A lower bound from an effective Hamiltonian: 3 electrons in 5 orbitals of MgF at 1.95 Å

MgF, with its nuclei 1.95 Å apart along z. We keep 3 electrons in 5 localized ROHF/cc-pVTZ orbitals of the doublet, and freeze the other 18. Filled in the mean field: 1 = pz(F). Half filled: 2 = s(Mg). Empty: 3 = px(Mg), 4 = py(Mg), 5 = sp(Mg).
H = Σ h_pq E_pq + ½ Σ (pq|rs) (E_pq E_rs − δ_qr E_ps), where E_pq = a†_p↑ a_q↑ + a†_p↓ a_q↓. It is defined by these rounded integrals, in millihartree, with h_pq = h_qp and (pq|rs) = (qp|rs) = (rs|pq). Any others are small, and are set to zero.
h11 = −1534, h22 = −685, h33 = −598, h44 = −598, h55 = −649, h12 = −53, h15 = −64, h25 = −99
(11|11) = 807, (11|22) = 197, (11|33) = 227, (11|44) = 227, (11|55) = 340, (22|22) = 317, (22|33) = 253, (22|44) = 253, (22|55) = 228, (33|33) = 255, (33|44) = 226, (33|55) = 229, (44|44) = 255, (44|55) = 229, (55|55) = 268
(12|12) = 9, (13|13) = 4, (14|14) = 4, (15|15) = 30, (23|23) = 48, (24|24) = 48, (25|25) = 28, (34|34) = 14, (35|35) = 21, (45|45) = 21
(11|12) = 65, (11|15) = 79, (11|25) = 57, (22|12) = −11, (22|15) = −13, (22|25) = −24, (33|12) = −6, (33|15) = −12, (33|25) = 8, (44|12) = −6, (44|15) = −12, (44|25) = 8, (55|12) = 8, (55|15) = 2, (55|25) = 23
(12|15) = 14, (12|25) = 5, (13|23) = −8, (13|35) = −6, (14|24) = −8, (14|45) = −6, (15|25) = 2, (23|35) = 15, (24|45) = 15

The aim is a lower bound on the lowest doublet level of one symmetry from a small matrix. The search is for the few configurations that have to be treated exactly. The exact low levels and their states were computed first, by diagonalization. No proof relies on them, but they were used to pose the problem, and help to choose the symmetry, where to start, which bounds to try or keep and when to stop. A ket such as |ud00u⟩ is the normalized, spin-adapted configuration with those occupations n1, n2, …, where u and d are single electrons that raise and lower the running spin by ½ (Condon–Shortley phases, creators in orbital order). Numbers are shown rounded, so 0.00 need not be exactly zero, and bounds are rounded outwards. Any number whose inputs aren't all shown comes from unrounded values, and a list of the lowest or largest may stop within a tie.

Setting up
Every term of H conserves the parity of n3 and of n4. E₁ ≤ E₂ ≤ … are the levels of H on the 14 doublet configurations of 3 electrons with n3 even and n4 even.
Measure energies from ⟨2u000|H|2u000⟩ = 2h11 + h22 + (11|11) + 2(11|22) − (12|12) = −2·1534 − 685 + 807 + 2·197 − 9 = −2561. The mean field of |2u000⟩, F_pq = h_pq + Σ_r n_r [(pq|rr) − ½(pr|rq)], has F11 = −534.5, F22 = −141.5, F33 = 81, F44 = 81, F55 = 215 and F25 = −11, with the rest at most 6.5 in size.
The lowest diagonal energies:
  |2u000⟩ at 0
  ⟨2000u|H|2000u⟩ = F55 − F22 + ½(22|22) − (22|55) + ½(25|25) = 215 + 141.5 + ½·317 − 228 + ½·28 = 301 (s(Mg) → sp(Mg))
  ⟨u2000|H|u2000⟩ = F22 − F11 + ½(22|22) − (11|22) + ½(12|12) = −141.5 + 534.5 + ½·317 − 197 + ½·9 = 359 (pz(F) → s(Mg))
  |ud00u⟩ at 438, |uu00d⟩ at 478

Round 1
Gershgorin's theorem, with positive weights w, comes from a square (w_g c_f ± w_f c_g)² in the amplitudes of each two coupled configurations. Outside a chosen model space, it puts H above the diagonal matrix G_f = H_ff − R_f/w_f, with R_f = Σ |H_fg| w_g over the others outside. If the model space has m configurations, then by min-max level m + 1 is at least the lowest row G_f.
Take |2u000⟩ as the model space. To reach a target t, start at w = 1 and keep raising each weight to the first whole number above R_f/(H_ff − t).
Take the target t = 0.9 H_ff − 230, the best for the fold below of ten that were tried, each raised by bisection as far as limited weights allow. Four rows fall short, the worst needing 389/266 = 1.5 for |u2000⟩, 374/357 = 1.0 for |0u002⟩ and 418/359 = 1.2 for |0200u⟩. The weights settle at 15 for |u2000⟩; 12 for |0200u⟩; 11 for |ud00u⟩ and |uu00d⟩; 10 for |0u002⟩; 8 for |u0200⟩ and |u0020⟩; 4 to 7 for 6 more. For example:
  |u2000⟩: 359 − (95·12 to |0200u⟩ + 81·11 to |uu00d⟩ + 1815 to 8 others)/15 = 103
Let i and j run over a model space, and on the span of the other configurations let H be at least a diagonal matrix with entries b_f > e. Completing the square in their amplitudes folds them into the effective Hamiltonian M_ij = H_ij − Σ_f H_if H_fj/(b_f − e) (Löwdin's partitioning). As H − e has no more negative eigenvalues than M − e, and M falls as e rises, level k is at least the lesser of e and M's k-th eigenvalue.
Fold into |2u000⟩, with b_f = 0.9 H_ff − 230 and e = −1.9. This e is a round value near the best one, which was found numerically. The largest terms:
  |u0200⟩: coupling 8; H_ff = 536, b_f − e = 254
  |u0020⟩: coupling 8; H_ff = 536, b_f − e = 254
  |0200u⟩: coupling −14; H_ff = 1287, b_f − e = 930
  |0u002⟩: coupling 30; H_ff = 1274, b_f − e = 918.5
Then:
  M11 = 0 − 30²/918.5 − 8²/254 − 8²/254 − … = −1.993
So E₁ ≥ −2.
A configuration with the coupling v to M's eigenvector costs the bound v²/(b_f − e), against a second-order estimate of v²/(H_ff − e). Moving it into the model space should save about the difference, but moving in a low configuration may instead raise every b_f.
Candidates:
  |u2000⟩: H_ff = 359, v = −1, cost 0.011, estimate 0.003
  |ud00u⟩: H_ff = 438, v = 5.66, cost 0.19, estimate 0.073
  |u0200⟩: H_ff = 536, v = 8, cost 0.25, estimate 0.12
  |u0020⟩: H_ff = 536, v = 8, cost 0.25, estimate 0.12
  |0u002⟩: H_ff = 1274, v = 30, cost 0.98, estimate 0.71
Moving in each pair, with a new scan of the targets for each:
  |u2000⟩ and |ud00u⟩, with t = 0.8 H_ff − 40: E₁ ≥ −1.62
  |u2000⟩ and |u0200⟩, with t = 0.8 H_ff − 60: E₁ ≥ −1.74
  |u2000⟩ and |u0020⟩, with t = 0.8 H_ff − 60: E₁ ≥ −1.74
  |u2000⟩ and |0u002⟩, with t = 0.8 H_ff − 30: E₁ ≥ −1.60
  |ud00u⟩ and |u0200⟩, with t = 0.9 H_ff − 170: E₁ ≥ −1.58
  |ud00u⟩ and |u0020⟩, with t = 0.9 H_ff − 170: E₁ ≥ −1.58
  |ud00u⟩ and |0u002⟩, with t = 0.9 H_ff − 160: E₁ ≥ −1.54
  |u0200⟩ and |u0020⟩, with t = 0.9 H_ff − 190: E₁ ≥ −1.72
  |u0200⟩ and |0u002⟩, with t = 0.9 H_ff − 170: E₁ ≥ −1.56
  |u0020⟩ and |0u002⟩, with t = 0.9 H_ff − 170: E₁ ≥ −1.56

Round 2
Take |2u000⟩, |ud00u⟩ and |0u002⟩ as the model space.
Take the target t = 0.9 H_ff − 160. Three rows fall short, needing 321/196 = 1.6 for |u2000⟩, 246/214 = 1.15 for |u0200⟩ and 246/214 = 1.15 for |u0020⟩. The weights settle at 14 for |u2000⟩; 9 for |uu00d⟩, |u0200⟩ and |u0020⟩; 8 for |0200u⟩; 6 for |u0002⟩, |0020u⟩ and |0002u⟩; 5 for |0u200⟩ and |0u020⟩; 3 for |2000u⟩. For example:
  |u2000⟩: 359 − (95·8 to |0200u⟩ + 81·9 to |uu00d⟩ + 1127 to 6 others)/14 = 172
Fold into |2u000⟩, |ud00u⟩ and |0u002⟩, with b_f = 0.9 H_ff − 160 and e = −1.54. The largest terms:
  |2000u⟩: couplings 1, 27, −14; H_ff = 301, b_f − e = 112
  |u2000⟩: couplings −1, 66, −2; H_ff = 359, b_f − e = 165
  |uu00d⟩: couplings −2.4, 1.7, 98; H_ff = 478, b_f − e = 272
  |u0002⟩: couplings −2, 3.5, −39; H_ff = 647, b_f − e = 424
  |0200u⟩: couplings −14, −81, 100; H_ff = 1287, b_f − e = 1000
Then:
  M11 = 0 − 8²/324 − 8²/324 − 14²/1000 − … = −0.67
  M22 = 438 − 66²/165 − 81²/1000 − 27²/112 − … = 397.25
  M33 = 1274 − 98²/272 − 100²/1000 − 39²/424 − … = 1222.10
  M23 = 49.50 + 81·100/1000 + 27·14/112 + 66·2/165 + … = 60.94
  M13 = 30 + 14·100/1000 + 2.4·98/272 − 2·39/424 + … = 32.06
M's lower triangle:
  |2u000⟩: −0.67
  |ud00u⟩: 5.22, 397.25
  |0u002⟩: 32.06, 60.94, 1222.10
Its eigenvalues are −1.54, 392.79 and 1227.43. So E₁ ≥ −1.54.
The eigenvector for E₁ is (1.00, −0.01, −0.03). Candidates:
  |2000u⟩: H_ff = 301, v = 1.1, cost 0.011, estimate 0.004
  |u2000⟩: H_ff = 359, v = −1.6, cost 0.015, estimate 0.007
  |u0200⟩: H_ff = 536, v = 8.1, cost 0.20, estimate 0.12
  |u0020⟩: H_ff = 536, v = 8.1, cost 0.20, estimate 0.12
  |0200u⟩: H_ff = 1287, v = −15.8, cost 0.25, estimate 0.19
Moving in each pair, with a new scan of the targets for each, but keeping equal weights where they do nearly as well:
  |2000u⟩ and |u2000⟩, with t = 430: E₁ ≥ −1.45
  |2000u⟩ and |u0200⟩, with t = 0.9 H_ff − 130: E₁ ≥ −1.45
  |2000u⟩ and |u0020⟩, with t = 0.9 H_ff − 130: E₁ ≥ −1.45
  |2000u⟩ and |0200u⟩, with t = 0.8 H_ff − 70: E₁ ≥ −1.45
  |u2000⟩ and |u0200⟩, with equal weights: E₁ ≥ −1.47
  |u2000⟩ and |u0020⟩, with equal weights: E₁ ≥ −1.47
  |u2000⟩ and |0200u⟩, with t = 0.7 H_ff + 60: E₁ ≥ −1.43
  |u0200⟩ and |u0020⟩, with t = 0.9 H_ff − 100: E₁ ≥ −1.41
  |u0200⟩ and |0200u⟩, with t = 0.8 H_ff − 50: E₁ ≥ −1.41
  |u0020⟩ and |0200u⟩, with t = 0.8 H_ff − 50: E₁ ≥ −1.41

Round 3
Take |2u000⟩, |ud00u⟩, |0u002⟩, |u0200⟩ and |u0020⟩ as the model space.
Take the target t = 0.9 H_ff − 100. Two rows fall short, needing 225/136 = 1.7 for |u2000⟩ and 237/229 = 1.0 for |0200u⟩. The weights settle at 12 for |u2000⟩; 9 for |uu00d⟩; 7 for |0200u⟩; 5 for |u0002⟩; 3 for |0u200⟩, |0u020⟩, |0020u⟩ and |0002u⟩; 2 for |2000u⟩. For example:
  |u2000⟩: 359 − (81·9 to |uu00d⟩ + 95·7 to |0200u⟩ + 198 to 4 others)/12 = 226
Fold into |2u000⟩, |ud00u⟩, |0u002⟩, |u0200⟩ and |u0020⟩, with b_f = 0.9 H_ff − 100 and e = −1.41. The largest terms:
  |2000u⟩: couplings 1, 27, −14, 6, 6; H_ff = 301, b_f − e = 172
  |u2000⟩: couplings −1, 66, −2, 48, 48; H_ff = 359, b_f − e = 225
  |uu00d⟩: couplings −2.4, 1.7, 98, 18, 18; H_ff = 478, b_f − e = 332
  |0200u⟩: couplings −14, −81, 100, 0, 0; H_ff = 1287, b_f − e = 1060
  |0020u⟩: couplings 0, −11, −15, −82, 0; H_ff = 1408, b_f − e = 1169
  |0002u⟩: couplings 0, −11, −15, 0, −82; H_ff = 1408, b_f − e = 1169
Then:
  M11 = 0 − 14²/1060 − 2.4²/332 − 4²/1155 − … = −0.25
  M22 = 438 − 66²/225 − 81²/1060 − 27²/172 − … = 407.71
  M33 = 1274 − 98²/332 − 100²/1060 − 39²/484 − … = 1230.17
  M44 = 536 − 48²/225 − 82²/1169 − 57²/1155 − … = 515.03
  M24 = −10.61 − 66·48/225 − 27·6/172 − 11·82/1169 + … = −26.59
M's lower triangle:
  |2u000⟩: −0.25
  |ud00u⟩: 4.73, 407.71
  |0u002⟩: 31.81, 59.21, 1230.165
  |u0200⟩: 8.60, −26.59, −2.84, 515.03
  |u0020⟩: 8.60, −26.59, −2.84, 1.60, 515.03
Its eigenvalues are −1.40, 392.41, 513.43, 527.96 and 1235.295. So E₁ ≥ −1.41.

A trial state for E₁
Let ψ be the normalized lowest state in a trial space of selected configurations, with the mean μ (an upper bound), the residual r = (H − μ)ψ and the variance σ² = |r|². Select |2u000⟩, |ud00u⟩, |0u002⟩, |u0200⟩ and |u0020⟩. Then μ = −0.99 and σ² = 322. Here ψ = 1.00|2u000⟩ − 0.02|0u002⟩ − 0.01|u0200⟩ − 0.01|u0020⟩ − 0.01|ud00u⟩.
The largest |r| are 15 on |0200u⟩, 5.3 on |uu00d⟩ and 4.3 on |0u200⟩. Add all above 3, which takes the trial space from five to 10 configurations. Then μ = −1.346 and σ² = 20.6.

Result
So E₁ lies in [−1.41, −1.34], a window of 0.07. Diagonalization gives E₁ = −1.3660 and E₂ = 262 (computed).

A second case: 3 electrons in 5 orbitals of MgF at 2.65 Å

MgF, with its nuclei 2.65 Å apart along z. We keep 3 electrons in 5 localized ROHF/cc-pVTZ orbitals of the doublet, and freeze the other 18. Filled in the mean field: 1 = pz(F). Half filled: 2 = s(Mg). Empty: 3 = px(Mg), 4 = py(Mg), 5 = sp(Mg).
Now H has these integrals:
h11 = −1348, h22 = −684, h33 = −560, h44 = −560, h55 = −648, h12 = −63, h15 = −98, h25 = −99
(11|11) = 759, (11|22) = 179, (11|33) = 186, (11|44) = 186, (11|55) = 300, (22|22) = 318, (22|33) = 258, (22|44) = 258, (22|55) = 240, (33|33) = 255, (33|44) = 226, (33|55) = 227, (44|44) = 255, (44|55) = 227, (55|55) = 270
(12|12) = 14, (13|13) = 3, (14|14) = 3, (15|15) = 46, (23|23) = 50, (24|24) = 50, (25|25) = 35, (34|34) = 14, (35|35) = 19, (45|45) = 19
(11|12) = 79, (11|15) = 116, (11|25) = 61, (22|12) = −16, (22|15) = −15, (22|25) = −23, (33|12) = −12, (33|15) = −17, (33|25) = 7, (44|12) = −12, (44|15) = −17, (44|25) = 7, (55|12) = 2, (55|15) = −5, (55|25) = 24
(12|15) = 23, (12|25) = 6, (13|23) = −8, (13|35) = −6, (14|24) = −8, (14|45) = −6, (23|35) = 12, (24|45) = 12

The aim is a lower bound on the lowest doublet level of one symmetry from a small matrix. The search is for the few configurations that have to be treated exactly. Again the exact levels and states were used to pose the problem, and help to choose the symmetry, where to start, which bounds to try or keep and when to stop.

Setting up
Every term of H conserves the parity of n3 and of n4. E₁ ≤ E₂ ≤ … are the levels of H on the 14 doublet configurations of 3 electrons with n3 even and n4 even.
Measure energies from ⟨2u000|H|2u000⟩ = 2h11 + h22 + (11|11) + 2(11|22) − (12|12) = −2·1348 − 684 + 759 + 2·179 − 14 = −2277. The mean field of |2u000⟩ has F11 = −417, F22 = −181, F33 = 42, F44 = 42, F55 = 128.5, F12 = 8 and F25 = −11.5.
The lowest diagonal energies:
  |2u000⟩ at 0
  ⟨u2000|H|u2000⟩ = F22 − F11 + ½(22|22) − (11|22) + ½(12|12) = −181 + 417 + ½·318 − 179 + ½·14 = 223 (pz(F) → s(Mg))
  ⟨2000u|H|2000u⟩ = F55 − F22 + ½(22|22) − (22|55) + ½(25|25) = 128.5 + 181 + ½·318 − 240 + ½·35 = 246 (s(Mg) → sp(Mg))
  ⟨ud00u|H|ud00u⟩ = F55 − F11 − (11|55) + 1.5(12|12) + ½(15|15) = 128.5 + 417 − 300 + 1.5·14 + ½·46 = 289.5 (pz(F) → sp(Mg))
  |uu00d⟩ at 342.5

Round 1
Take |2u000⟩ as the model space.
Take the target t = 0.5 H_ff − 110, the best for the fold below of ten that were tried, each raised by bisection as far as limited weights allow. Three rows fall short, needing 441/221.5 = 2.0 for |u2000⟩, 353/255 = 1.4 for |ud00u⟩ and 326/281 = 1.2 for |uu00d⟩. The weights settle at 17 for |u2000⟩; 13 for |ud00u⟩; 11 for |uu00d⟩; 8 for |0200u⟩; 7 for |0u002⟩; 2 to 6 for 8 more. For example:
  |u2000⟩: 223 − (134·8 to |0200u⟩ + 76·13 to |ud00u⟩ + 1688 to 7 others)/17 = 3
Fold into |2u000⟩, with b_f = 0.5 H_ff − 110 and e = −8. This e is a round value near the best one, which was found numerically. The largest terms:
  |ud00u⟩: coupling 6.4; H_ff = 289.5, b_f − e = 43
  |u0200⟩: coupling 8; H_ff = 433, b_f − e = 114.5
  |0200u⟩: coupling −23; H_ff = 1024, b_f − e = 410
  |0u002⟩: coupling 46; H_ff = 1012, b_f − e = 404
Then:
  M11 = 0 − 46²/404 − 23²/410 − 6.4²/43 − … = −8.82
So E₁ ≥ −8.9.
Candidates:
  |u2000⟩: H_ff = 223, v = 0, cost 0, estimate 0
  |ud00u⟩: H_ff = 289.5, v = 6.4, cost 0.95, estimate 0.14
  |0200u⟩: H_ff = 1024, v = −23, cost 1.3, estimate 0.51
  |0u002⟩: H_ff = 1012, v = 46, cost 5.2, estimate 2.1
Moving in each pair, with a new scan of the targets for each:
  |u2000⟩ and |ud00u⟩, with t = 0.8 H_ff − 120: E₁ ≥ −5.15
  |u2000⟩ and |0200u⟩, with t = 0.8 H_ff − 120: E₁ ≥ −5.71
  |u2000⟩ and |0u002⟩, with t = 0.6 H_ff + 20: E₁ ≥ −5.95
  |ud00u⟩ and |0200u⟩, with t = 0.7 H_ff − 100: E₁ ≥ −5.52
  |ud00u⟩ and |0u002⟩, with t = 0.8 H_ff − 150: E₁ ≥ −5.23
  |0200u⟩ and |0u002⟩, with t = 0.4 H_ff: E₁ ≥ −4.94

Round 2
Take |2u000⟩, |0200u⟩ and |0u002⟩ as the model space.
Take the target t = 0.4 H_ff. Three rows fall short, needing 307/134 = 2.3 for |u2000⟩, 317/260 = 1.2 for |u0200⟩ and 317/260 = 1.2 for |u0020⟩. The weights settle at 30 for |u2000⟩; 17 for |ud00u⟩; 16 for |uu00d⟩; 11 for |u0200⟩ and |u0020⟩; 9 for |u0002⟩; 6 for |2000u⟩; 3 for |0u200⟩, |0u020⟩, |0020u⟩ and |0002u⟩. For example:
  |u2000⟩: 223 − (76·17 to |ud00u⟩ + 75·16 to |uu00d⟩ + 1499 to 6 others)/30 = 90
Fold into |2u000⟩, |0200u⟩ and |0u002⟩, with b_f = 0.4 H_ff and e = −4.94. The largest terms:
  |2000u⟩: couplings 0, 14, −23; H_ff = 246, b_f − e = 103
  |u2000⟩: couplings 0, −134, 0; H_ff = 223, b_f − e = 94
  |uu00d⟩: couplings −3.7, 0, 152; H_ff = 342.5, b_f − e = 142
  |ud00u⟩: couplings 6.4, −109, 79; H_ff = 289.5, b_f − e = 121
  |u0002⟩: couplings 0, −6, −59; H_ff = 457, b_f − e = 188
Then:
  M11 = 0 − 8²/178 − 8²/178 − 6.4²/121 − … = −1.19
  M22 = 1024 − 134²/94 − 109²/121 − 50²/485 − … = 722.05
  M33 = 1012 − 152²/142 − 79²/121 − 59²/188 − … = 771.81
  M23 = 98 + 109·79/121 + 14·23/103 − 6·59/188 + … = 174.08
  M12 = −23 + 6.36·109/120.7 + 3·12/483 + 3·12/483 = −17.11
M's lower triangle:
  |2u000⟩: −1.19
  |0200u⟩: −17.11, 722.05
  |0u002⟩: 45.52, 174.08, 771.81
Its eigenvalues are −4.94, 574.25 and 923.36. So E₁ ≥ −4.94.
The eigenvector for E₁ is (1.00, 0.04, −0.07). Candidates:
  |u2000⟩: H_ff = 223, v = −5.3, cost 0.30, estimate 0.12
  |uu00d⟩: H_ff = 342.5, v = −13.883, cost 1.4, estimate 0.555
  |ud00u⟩: H_ff = 289.5, v = −3.3, cost 0.090, estimate 0.037
  |u0200⟩: H_ff = 433, v = 8.0, cost 0.36, estimate 0.15
  |u0020⟩: H_ff = 433, v = 8.0, cost 0.36, estimate 0.15
Moving in each pair, with a new scan of the targets for each:
  |u2000⟩ and |uu00d⟩, with t = 0.6 H_ff + 50: E₁ ≥ −4.24
  |u2000⟩ and |ud00u⟩, with t = 0.5 H_ff + 100: E₁ ≥ −4.38
  |u2000⟩ and |u0200⟩, with t = 0.5 H_ff + 90: E₁ ≥ −4.39
  |u2000⟩ and |u0020⟩, with t = 0.5 H_ff + 90: E₁ ≥ −4.39
  |uu00d⟩ and |ud00u⟩, with t = 0.5 H_ff + 40: E₁ ≥ −4.19
  |uu00d⟩ and |u0200⟩, with t = 140: E₁ ≥ −4.41
  |uu00d⟩ and |u0020⟩, with t = 140: E₁ ≥ −4.41
  |ud00u⟩ and |u0200⟩, with t = 0.5 H_ff + 20: E₁ ≥ −4.30
  |ud00u⟩ and |u0020⟩, with t = 0.5 H_ff + 20: E₁ ≥ −4.30
  |u0200⟩ and |u0020⟩, with t = 100: E₁ ≥ −4.46

Round 3
Take |2u000⟩, |0200u⟩, |0u002⟩, |uu00d⟩ and |ud00u⟩ as the model space.
Take the target t = 0.5 H_ff + 40. Three rows fall short, needing 157/71.5 = 2.2 for |u2000⟩, 294/176.5 = 1.7 for |u0200⟩ and 294/176.5 = 1.7 for |u0020⟩. The weights settle at 31 for |u2000⟩; 17 for |u0200⟩ and |u0020⟩; 10 for |u0002⟩; 7 for |2000u⟩; 5 for |0020u⟩ and |0002u⟩; 4 for |0u200⟩ and |0u020⟩. For example:
  |u2000⟩: 223 − (50·17 to |u0200⟩ + 50·17 to |u0020⟩ + 456 to 4 others)/31 = 153
Fold into |2u000⟩, |0200u⟩, |0u002⟩, |uu00d⟩ and |ud00u⟩, with b_f = 0.5 H_ff + 40 and e = −4.19. The largest terms:
  |2000u⟩: couplings 0, 14, −23, 0, 25; H_ff = 246, b_f − e = 167
  |u2000⟩: couplings 0, −134, 0, −75, 76; H_ff = 223, b_f − e = 156
  |u0200⟩: couplings 8, 0, 0, 15, −8.5; H_ff = 433, b_f − e = 261
  |u0002⟩: couplings 0, −6, −59, −45, −6.4; H_ff = 457, b_f − e = 273
  |0020u⟩: couplings 0, 50, −12, 0, −11; H_ff = 1199, b_f − e = 644
  |0002u⟩: couplings 0, 50, −12, 0, −11; H_ff = 1199, b_f − e = 644
Then:
  M11 = 0 − 8²/261 − 8²/261 − 3²/641 − … = −0.52
  M22 = 1024 − 134²/156 − 50²/644 − 50²/644 − … = 899.15
  M33 = 1012 − 59²/273 − 23²/167 − 19²/641 − … = 994.50
  M44 = 342.50 − 75²/156 − 45²/273 − 15²/261 − … = 297.29
  M24 = 0 − 134·75/156 − 6·45/273 + 12·7.3/641 + … = −65.02
M's lower triangle:
  |2u000⟩: −0.52
  |0200u⟩: −22.89, 899.15
  |0u002⟩: 45.82, 101.20, 994.50
  |uu00d⟩: −4.65, −65.02, 141.63, 297.294
  |ud00u⟩: 6.85, −44.13, 80.65, 45.635, 247.70
Its eigenvalues are −4.18, 220.82, 271.86, 875.99 and 1073.64. So E₁ ≥ −4.19.

A trial state for E₁
Select |2u000⟩, |0200u⟩, |0u002⟩, |uu00d⟩ and |ud00u⟩. Then μ = −3.197 and σ² = 200. Here ψ = 1.00|2u000⟩ − 0.05|0u002⟩ + 0.03|uu00d⟩ + 0.03|0200u⟩ + ….
The largest |r| are 8.5 on |u0200⟩, 8.5 on |u0020⟩ and 6.1 on |u2000⟩. Add all above 5, and then any whose new residuals are above it, which takes the trial space from five to 10 configurations. Then μ = −3.97 and σ² = 49.4.

Result
So E₁ lies in [−4.19, −3.9], a window of 0.29. Diagonalization gives E₁ = −4.0205 and E₂ = 124 (computed).